Ground-state phase diagram of the hard-core lattice gas on the rectangular lattice

The infinite rectangular lattice consists of the integer points (x, y), with metric R² = x² + 2y². Each site has an occupation n = 0 or 1, and H = Σ V nᵢnⱼ − Σ μ nᵢ, counting each pair once, with couplings labelled by symmetry class. No two particles may form a pair of class 1, 2 or 3.

class | R² | example | pairs per site
1 | 1 | (0,0) to (1,0) | 1
2 | 2 | (0,0) to (0,1) | 1
3 | 3 | (0,0) to (1,1) | 2
4 | 4 | (0,0) to (2,0) | 1
5 | 6 | (0,0) to (2,1) | 2

Bound the ground-state energy per site, E₀, for all real V₄, V₅ and μ.

With spatial averages θ = ⟨n⟩ and P = ⟨nᵢnⱼ⟩, the energy per site is E = −μθ + V₄P₄ + 2V₅P₅. An inequality that holds in every state of a small cluster can be averaged over all the cluster's symmetry images. That makes it a linear constraint on these moments in any configuration, periodic or not. Below, a, b, c, … are the values on a cluster's sites, in order, and brackets give the classes of their pairs.

On the right triangle a (0,0), b (2,0), c (0,1) [ac excluded; ab in class 4; bc in 5], the integer N = a−b+c has ⟨N⟩ = θ and ⟨N²⟩ = 3θ − 2P₄ − 2P₅, so N(N−1) ≥ 0 gives L₁ = θ − P₄ − P₅ ≥ 0.
On the 6-site cluster a (0,0), b (1,0), c (2,0), d (0,1), e (1,1), f (2,1) [ab, ad, ae, bc, bd, be, bf, ce, cf, de, ef excluded; ac, df in 4; af, cd in 5], N = a+b+c+d+e+f has ⟨N⟩ = 6θ and ⟨N²⟩ = 6θ + 4P₄ + 4P₅, so (N−1)(N−2) ≥ 0 gives L₂ = 1 − 6θ + 2P₄ + 2P₅ ≥ 0.

These, with the obvious P₄ ≥ 0 and P₅ ≥ 0, enclose a polytope with 4 vertices. As E is linear, its least value at a vertex bounds E₀ from below.

vertex | k with Lₖ = 0 | θ | P₄ | P₅ | E
I | 1 | 0 | 0 | 0 | 0
II | 1, 2 | 1/4 | 1/4 | 0 | (V₄ − μ)/4
III | 1, 2 | 1/4 | 0 | 1/4 | (2V₅ − μ)/4
IV | 2 | 1/6 | 0 | 0 | −μ/6

Periodic structures realize these:
I: the empty lattice.
II: particles only where 2x + y ≡ 0 mod 4 (4-site cell).
III: particles only where x + 2y ≡ 0 mod 4 (4-site cell).
IV: particles only where 2x + 3y ≡ 0 mod 6 (6-site cell).

As all 4 are realized, the bound is always exact. A realized vertex is a ground state wherever no adjacent vertex (in brackets) is lower:
I: V₄ ≥ μ (II), 2V₅ ≥ μ (III), μ ≤ 0 (IV).
II: μ ≥ V₄ (I), 2V₅ ≥ V₄ (III), μ ≥ 3V₄ (IV).
III: μ ≥ 2V₅ (I), V₄ ≥ 2V₅ (II), μ ≥ 6V₅ (IV).
IV: μ ≥ 0 (I), 3V₄ ≥ μ (II), 6V₅ ≥ μ (III).

The last table starts from the box in which each moment has its own range, and admits the Lₖ by cluster size. It counts the region's vertices and those that a structure realizes. The searches whose results were kept took under 0.01 s, with candidate clusters and inequalities already listed.

inequalities | vertices | realized | relative volume
none | 8 | 1 | 576
up to 3 sites | 4 | 1 | 96.0
up to 6 sites | 4 | 4 | 1.00